Ground state of 17 particles with the logarithmic repulsion −ln r on a hemisphere

17 identical classical particles lie on the part z ≥ 0 of the sphere ρ² + z² = 1 (ρ is the distance from the z axis). Each of the 136 pairs adds v = −ln r, with r the straight-line distance. Enclose the lowest energy E₀ over all configurations.

Bounds, including the cost of any other n, are rounded outwards (lower ones down, upper ones up). Gaps come from the printed bounds, and shares of the gap are rounded so that they add up.

The tangent in r² at r = 1.46 gives v ≥ 0.12156 − 0.23457r² (rounded outwards). All points lie in a ball of squared radius 1, so Σ_pairs r² ≤ 289, and E₀ ≥ −51.3. A regular 17-gon at ρ = 1 has the distances 0.367, 0.722, 1.053, 1.347, 1.596, 1.79, 1.924, 1.991. Unrounded, they give v = 1.001, 0.3251, −0.05151, −0.2982, −0.4675, −0.5824, −0.6542, −0.6889, so E₀ ≤ −24.08.

The best of 600 numerical descents (point group C1), with its particles grouped by place on the meridian, and with distances and energies from the unrounded positions:
particles | ρ | z | azimuths φ (°) | nearest r | Σv within
4 | 0.583 | 0.812 | 25 115 205 295 | 0.825 | 0.46403
13 | 1 | 0 | 0 28 56 83 111 139 166 194 222 249 277 305 333 | 0.47 to 0.48 | −16.67184
Pairs between rows add −15.46186. The total, verified and rounded up, gives E₀ ≤ −31.6696.

Let K(x, x′) = Σ_m K_m(s, s′) cos m(φ − φ′), s being the place on the meridian. If each K_m is a positive semidefinite form in a few functions of s, then Σ_ij K, with i = j included, is a sum of squares. Subtracting it and sharing the one-body terms among the pairs gives E₀ ≥ 136 min [v − 2K(x, x′) + W(x) + W(x′)] with W = −K(x, x)/16. With functions adapted to the trial configuration above, a semidefinite program picks K at sampled positions, and the minimum is then bounded rigorously on small cells that cover all positions. Its dual, the relaxed optimum, is a pair distribution that no configuration need have. The table gives its (uncertified) particle count and mean z in zones cut midway between the rows above. Gaps are relative to 17a|v′(a)| = 17.0, with a = 0.477 the median nearest distance.
functions for m = 0, 1, … | relaxed optimum | lower bound | gap | seconds
3 2 1 1 | 3.21 at 0.84, 13.79 at ≈0 | −37.17 | 32% | 6.3
4 3 2 2 1 | 3.5 at 0.83, 13.5 at ≈0 | −33.92 | 13% | 7.0
6 4 4 3 3 2 1 1 | 4.12 at 0.8, 12.88 at ≈0 | −31.995 | 1.9% | 8.6
8 6 6 5 5 4 3 3 2 1 1 1 | 4.32 at 0.79, 12.68 at ≈0 | −31.7012 | 0.19% | 12
10 9 8 7 7 6 6 5 5 4 4 3 2 2 1 1 | 4.32 at 0.79, 12.68 at ≈0 | −31.6972 | 0.16% | 11

A harmonic costs nothing on a thin ring where its own sum vanishes. On the trial's largest row, the unrounded angles give Σ_ij cos m(φ − φ′) = 2×10⁻⁹, 0, 0, 0.004, 2×10⁻⁶, 0, 0, 2×10⁻⁶, 0.02, 0, 0, 3×10⁻⁷, 168.92, 5×10⁻⁷ for m = 1 to 14. Of the best kernel's gap of 0.0276 (with shares from unrounded values), 57% is the trial's Σ_ij K, led by m = 0 (56%). Passing from sampled positions to whole cells loses 9%, and the rest is pairs above the minimum.

The number n of particles with z > cos(11π/32) ≈ 0.471 is 4 in the trial and 4.32 in the best kernel's relaxed optimum. Once n is fixed, pairs with two, one or no particles there can have separate minima. For n = 4 a new kernel gives 6 × (−0.2822844) + 52 × (−0.2317561) + 78 × (−0.2298351) ≥ −31.6722. One more kernel is made for n = 0 to 3 together and one for n = 5 to 17 together (40 s in all), and each n takes the best bound from any kernel, the earlier ones included:
n | E, at least
0 to 1 | −31.0130
2 | −31.1450
3 | −31.3824
4 | −31.6722
5 | −31.5914
6 | −31.2756
7 to 17 | −30.9549
Every ground state thus has n = 4, and any other n costs at least 0.078 more. In all, −31.6722 ≤ E₀ ≤ −31.6696, a gap of 0.015% against the tangent's 115%.